Eight particles with a Gaussian well in two dimensions: the lowest level of each permutation symmetry

Eight particles of equal mass move in the two-dimensional continuum at zero total momentum, with H = Σpᵢ²/2m + Σv(rᵢⱼ) over 28 pairs and v(r) = −20 exp(−r²). Units are ħ = m = 1. Functions of their positions are sorted by Young diagrams, from the symmetric [8] to the antisymmetric [1,1,1,1,1,1,1,1]. Bound the bottom E of the spectrum for each diagram with at most four rows. Which orderings follow?

Bounds and ranges are rounded outwards (lower ends down, upper ends up). Gaps come from the printed numbers.

Pairs. At zero total momentum H is the sum over pairs of ap² + v with a = 2/8 (Hall–Post), so an even pair is above that operator's lowest even level, and an odd pair above its lowest odd one (0 if there is none). These are at least −15.79 and −11.84. On average, even pairs outnumber odd ones by the diagram's content, Σ(column − row).
Stars. H is also half the sum, over each choice of a central particle, of the others moving independently around it in ap² + v with a = 1/7 (Lévy-Leblond). They must fill its levels as if each column of the diagram were one kind of fermion. Let Fₙ be the sum of the lowest n states; labels such as 1p count the levels within a partial wave. A column of length n then contributes [(8 − n)Fₙ + nFₙ₋₁]/2. The lowest states are at or above −16.77 (1s), −13.68 (1p ×2) and −10.91 (2s).
diagram | content | even, odd pairs | pairs: E ≥
[8] | 28 | 28, 0 | −442.2
[7,1] | 20 | 24, 4 | −426.4
[6,2] | 14 | 21, 7 | −414.5
[6,1,1] | 12 | 20, 8 | −410.6
[5,3] | 10 | 19, 9 | −406.6
[5,2,1] | 7 | 17.5, 10.5 | −400.7
[5,1,1,1] | 4 | 16, 12 | −394.8
[4,4] | 8 | 18, 10 | −402.7
[4,3,1] | 4 | 16, 12 | −394.8
[4,2,2] | 2 | 15, 13 | −390.8
[4,2,1,1] | 0 | 14, 14 | −386.9
[3,3,2] | 0 | 14, 14 | −386.9
[3,3,1,1] | −2 | 13, 15 | −382.9
[3,2,2,1] | −4 | 12, 16 | −379.0
[2,2,2,2] | −8 | 10, 18 | −371.1
Stars beat pairs for none of these; for [2,2,2,2] they give 4 F₄ + 4 F₃ ≥ −396.7.

Upper bounds come from one determinant for each column, a product that has exactly that symmetry because the columns fill nested sets of oscillator orbitals, the lowest being exp(−r²/2s), filled in the order x, y, xx, xy, …. With Q quanta, their internal kinetic energy is (Q + 7)/2s, and their potential energy is a sum of Talmi integrals Iₖ, the means of v in the densities r²ᵏ exp(−r²/2s). As v is concave in r², any tangent α + λr² lies above it, and that solvable problem bounds E from the same side (envelope theory). The gap to the best lower bound is relative to the size of the lower bound.
diagram | Q | ⟨V⟩ | s | E ≤ | envelope: E ≤ | gap
[8] | 0 | 28I₀ | 0.0629 | −441.7 | −438.3 | 0.11%
[7,1] | 1 | 24I₀ + 4I₁ | 0.064 | −425.9 | −421.5 | 0.12%
[6,2] | 2 | (83/4)I₀ + (13/2)I₁ + (3/4)I₂ | 0.065 | −410.2 | −404.9 | 1.0%
[6,1,1] | 2 | 20I₀ + 8I₁ | 0.0648 | −410.0 | −404.9 | 0.15%
[5,3] | 3 | (73/4)I₀ + (15/2)I₁ + (9/4)I₂ | 0.066 | −394.7 | −388.4 | 2.9%
[5,2,1] | 3 | 17I₀ + 10I₁ + I₂ | 0.0658 | −394.4 | −388.4 | 1.6%
[5,1,1,1] | 4 | (31/2)I₀ + (45/4)I₁ − I₂ + (9/4)I₃ | 0.0672 | −379.7 | −372.1 | 3.8%
[4,4] | 4 | (33/2)I₀ + 7I₁ + (9/2)I₂ | 0.067 | −379.5 | −372.1 | 5.8%
[4,3,1] | 4 | (59/4)I₀ + (21/2)I₁ + (11/4)I₂ | 0.0667 | −379.0 | −372.1 | 4.0%
[4,2,2] | 4 | 14I₀ + 12I₁ + 2I₂ | 0.0666 | −378.8 | −372.1 | 3.1%
[4,2,1,1] | 5 | (209/16)I₀ + (209/16)I₁ − (21/16)I₂ + (51/16)I₃ | 0.0682 | −364.5 | −355.9 | 5.8%
[3,3,2] | 5 | 12I₀ + 12I₁ + 4I₂ | 0.0675 | −363.5 | −355.9 | 6.0%
[3,3,1,1] | 6 | (91/8)I₀ + (107/8)I₁ − (7/8)I₂ + (33/8)I₃ | 0.0691 | −349.5 | −339.9 | 8.7%
[3,2,2,1] | 6 | (83/8)I₀ + (117/8)I₁ − (3/8)I₂ + (27/8)I₃ | 0.0688 | −349.1 | −339.9 | 7.9%
[2,2,2,2] | 8 | (489/64)I₀ + (255/16)I₁ − (37/32)I₂ + (63/16)I₃ + (105/64)I₄ | 0.0712 | −320.2 | −308.4 | 14%

What follows. The bounds order 67 of the 105 pairs of diagrams, through chains of these steps: [8] is below [7,1]; [7,1] is below [6,2] and [6,1,1]; [6,2] and [6,1,1] are below [5,3], [5,2,1], [5,1,1,1], [4,4] and [4,3,1]; [5,3] and [5,2,1] are below [4,2,2], [4,2,1,1], [3,3,2], [3,3,1,1] and [3,2,2,1]; [5,1,1,1] and [4,4] are below [3,2,2,1] and [2,2,2,2]; [4,3,1] and [4,2,2] are below [2,2,2,2]. Among them are [6,1,1] < [5,3] and [6,1,1] < [4,4], where neither diagram comes from the other by moving boxes downwards. The step from [8] to [7,1] costs between 15.3 and 16.3.